A renormalized lower bound for the spin-1 XYZ chain with single-ion anisotropy and off-diagonal exchange

Each site n ∈ ℤ has a spin Sₙ of length 1 (ħ = 1), and

H = Σₙ [SˣₙSˣₙ₊₁ + 0.5 (SʸₙSʸₙ₊₁ + SᶻₙSˣₙ₊₁ + SˣₙSᶻₙ₊₁) + 2 [SᶻₙSᶻₙ₊₁ + (Sᶻₙ)²]].

Bound the ground-state energy per site, e, by consistent marginals that a matrix-product tensor compresses.

Bounds are rounded outwards (lower ones down, upper ones up). Gaps come from the printed numbers.

Turning every second spin by π about y makes the summand −SˣₙSˣₙ₊₁ + 0.5 SʸₙSʸₙ₊₁ − 2 SᶻₙSᶻₙ₊₁ + 2 (Sᶻₙ)² − 0.5 (SᶻₙSˣₙ₊₁ + SˣₙSᶻₙ₊₁), and all below is in that frame. Take the matrix-product state with A(+) = [[3, 3], [3, 3]], A(0) = [[−12, −5], [−5, 0]] and A(−) = [[15, −5], [−5, 1]]. On the entries 11, 12, 22 of a symmetric M, its transfer map M → ΣAMAᵀ is [[378, −12, 59], [−6, 83, 4], [59, 8, 10]], with leading eigenvalue 387.41. Contracting with the fixed point [[0.865, −0.015], [−0.015, 0.135]] (shown rounded) on both sides gives ⟨SˣₙSˣₙ₊₁⟩ = 0.62338, ⟨SʸₙSʸₙ₊₁⟩ = −0.16051, ⟨SᶻₙSᶻₙ₊₁⟩ = 0.41777, ⟨(Sᶻₙ)²⟩ = 0.62835, ⟨SᶻₙSˣₙ₊₁⟩ = 0.37815 and ⟨SˣₙSᶻₙ₊₁⟩ = 0.37815, so e ≤ −0.6606. Bond dimension χ = 32 gives e ≤ −0.66894. The best product state found has −0.53759, which puts the correlation energy at about 0.13135. Gaps to −0.66894, in brackets below, are fractions of that.

Minimizing the energy over density matrices of a window whose left and right marginals agree gives e ≥ −1.129 on 2 sites (350%), −0.71801 on 3 (37%), −0.706 on 4 (28%) and −0.6760 on 5 (5.4%), the last in 13 s.

Beyond four sites, keep only ω = (1⊗W⊗1)ρ(1⊗W⊗1)ᵀ, of side 9χ², where W sends the inner spins to the product of their matrices: ++ → [[18, 18], [18, 18]], +0 → [[−51, −15], [−51, −15]], +− → [[30, −12], [30, −12]], 0+ → [[−51, −51], [−15, −15]], 00 → [[169, 60], [60, 25]], 0− → [[−155, 55], [−75, 25]], −+ → [[30, 30], [−12, −12]], −0 → [[−155, −75], [55, 25]], −− → [[250, −80], [−80, 26]], and so on. If R and L multiply in one more spin's matrix on the right and on the left, the next length's ω′ ⪰ 0 has tr_right ω′ = (1⊗R)ω(1⊗R)ᵀ and tr_left ω′ = (L⊗1)ω(L⊗1)ᵀ. The true state meets all these conditions whatever the tensor, so each entry below is a lower bound on e. A column ends when it stalls, closes the gap or grows costly.

sites | side of ρ | the tensor above | a χ = 3 tensor with energy −0.66848
6 | 729 | −0.682 (9.9%), 0.5 s | −0.6751 (4.7%), 3 s
8 | 6561 | −0.681 (9.2%), 0.7 s | −0.6708 (1.4%), 5 s
12 | 3¹² | −0.681 (9.2%), 1 s | −0.66968 (0.56%), 10 s
16 | 3¹⁶ | not run | −0.66960 (0.50%), 17 s
24 | 3²⁴ | not run | −0.66960 (0.50%), 35 s

Compression leaves a gap of 0.00066 at best in this table, 11 times smaller than the 0.00706 of five full sites. A random χ = 2 tensor gives −0.693 (18%) on 12 sites. Altogether −0.66960 ≤ e ≤ −0.66894. The lower bound comes from the table's entry for 24 sites and χ = 3, and the upper from the state with χ = 32, by separate certificates that are not printed.

uncertified mean, in the turned frame | optimum on 24 sites, χ = 3 | a trial state of large χ
SˣₙSˣₙ₊₁ | 0.6245 | 0.6247
SʸₙSʸₙ₊₁ | −0.1940 | −0.1914
SᶻₙSᶻₙ₊₁ | 0.3918 | 0.3919
(Sᶻₙ)² | 0.5908 | 0.5919
SᶻₙSˣₙ₊₁ | 0.3461 | 0.3487
SˣₙSᶻₙ₊₁ | 0.3461 | 0.3487